How low can the lattice energy of rigid-ion RbAgO be, over all crystal structures?

Ions are modelled as classical hard spheres with central point charges: Rb⁺ of radius 1.5 Å, Ag⁺ of radius 1.15 Å and O²⁻ of radius 1.4 Å. Two ions that don't overlap have the energy Z_i Z_j/r, with r in Å, so the unit is e²/(4πε₀ Å), about 14.4 eV. The radii only define a model, which needn't reproduce a real compound. Bound E₀, the infimum of the Ewald energy per formula unit over all periodic arrangements with the composition RbAgO, at any density and with any cell.

Bounds are rounded outwards (lower ones down, upper ones up), and the separate crystals' energies up. Gaps come from the printed bounds, as does the final percentage saved, which is rounded up.

Onsager spreads each charge over its ion's surface. By Newton's theorem no pair energy changes, and the total with the self-energies Z²/(2R) is a nonnegative field energy. So E₀ ≥ −(1/1.5 + 1/1.15 + 4/1.4)/2 ≈ −(0.6667 + 0.8696 + 2.8571)/2 ≥ −2.197. Shells of like sign may overlap, since that only lowers their repulsion. So the cations' shells can grow by δ if the anions' shrink by δ. The best δ solves 1/(1.5 + δ)² + 1/(1.15 + δ)² = 4/(1.4 − δ)², and δ = −0.17 gives E₀ ≥ −(1/1.33 + 1/0.98 + 4/1.57)/2 ≈ −(0.7519 + 1.0204 + 2.5478)/2 ≥ −2.161.

The contact distances are Rb–Rb 3, Rb–Ag 2.65, Rb–O 2.9, Ag–Ag 2.3, Ag–O 2.55, O–O 2.8, and the radius ratios are 1.07 and 0.82. Each structure type (or its antitype) below has its free parameters tuned within a range and is shrunk until ions touch. Only the nearest shells are listed.
type | O around Rb | O around Ag | touching, to 0.5% | volume (Å³) | E, at most
PbFCl (c/a = 1.82) | 5 at 2.90, 1 at 4.19 | 4 at 2.55, 8 at 4.66 | Rb–O, Ag–O | 53.9 | −1.8577
half-Heusler | 4 at 2.90, 12 at 5.55 | 4 at 2.90, 12 at 5.55 | Rb–O | 75.1 | −1.7375
The first is P4/nmm (origin choice 1) with a = 3.898 and c/a = 1.82, O at (0, 1/2, 0.232), Ag at (0, 0, 0), Rb at (0, 1/2, 0.641). Separate crystals, (1/2) Rb₂O (fluorite type, −1.7375 each) + (1/2) Ag₂O (fluorite type, −1.9759 each), give −1.8567.
The PbFCl type lies 0.3033 above the better smearing bound. No shells overlap in it, so all of that is field energy.

More generally, replace each pair energy by a smooth h_ij(r) that is no larger beyond contact. If the matrix of Fourier transforms ĥ_ij(k) is positive semidefinite, the sum of h over all pairs and self-pairs is a sum of squares over k, so E₀ ≥ −[h_RbRb(0) + h_AgAg(0) + h_OO(0)]/2. A semidefinite program takes h_ij as a Gaussian-smoothed pair energy plus a polynomial in r² times a Gaussian, and interval arithmetic verifies it. Its dual is the relaxed optimum, a set of neighbour shells (uncertified, and counted only above 0.02 neighbours) that no crystal need have. Gaps are relative to the best lattice energy found.
method | O touching Rb | O touching Ag | h_RbRb(0), h_AgAg(0), h_OO(0) | lower bound | gap | seconds (per Gaussian width)
ionic radii | – | – | 0.667, 0.870, 2.857 | −2.197 | 18% | –
shifted radii | – | – | 0.7519, 1.0204, 2.5478 | −2.161 | 16% | –
degree 3 | 5.06 | 7.79 | 0.654, 0.922, 2.419 | −1.998 | 7.6% | 0.6
degree 7 | 4.52 | 6.52 | 0.65811, 0.89538, 2.32873 | −1.9412 | 4.5% | 1.1
degree 15 | 4.46 | 6.28 | 0.657, 0.894, 2.322 | −1.9365 | 4.2% | 2.0
degree 23 | 4.46 | 6.28 | 0.6568, 0.8937, 2.3222 | −1.9364 | 4.2% | 4.4
So −1.9364 ≤ E₀ ≤ −1.8577.

nearest shells | relaxed optimum | PbFCl type
Rb around Rb | 0.74 at 3.56, 6.53 at 5.12 | 4 at 3.41, 4 at 3.90
Ag around Rb | 5.83 at 3.06, 8.92 at 4.66 | 4 at 3.21, 4 at 4.95
O around Rb | 4.46 at 2.90, 10.2 at 5.25 | 5 at 2.90, 1 at 4.19
Ag around Ag | 4.97 at 2.58, 12.4 at 4.24 | 4 at 2.76, 4 at 3.90
O around Ag | 6.28 at 2.55, 15.1 at 4.81 | 4 at 2.55, 8 at 4.66
O around O | 12.2 at 3.96, 6.9 at 5.69 | 4 at 3.90, 4 at 4.29
Without the hard cores between like charges, the gap grows by less than a hundredth of itself.

So forming RbAgO from the separate crystals above can save at most 4.3% of their lattice energy.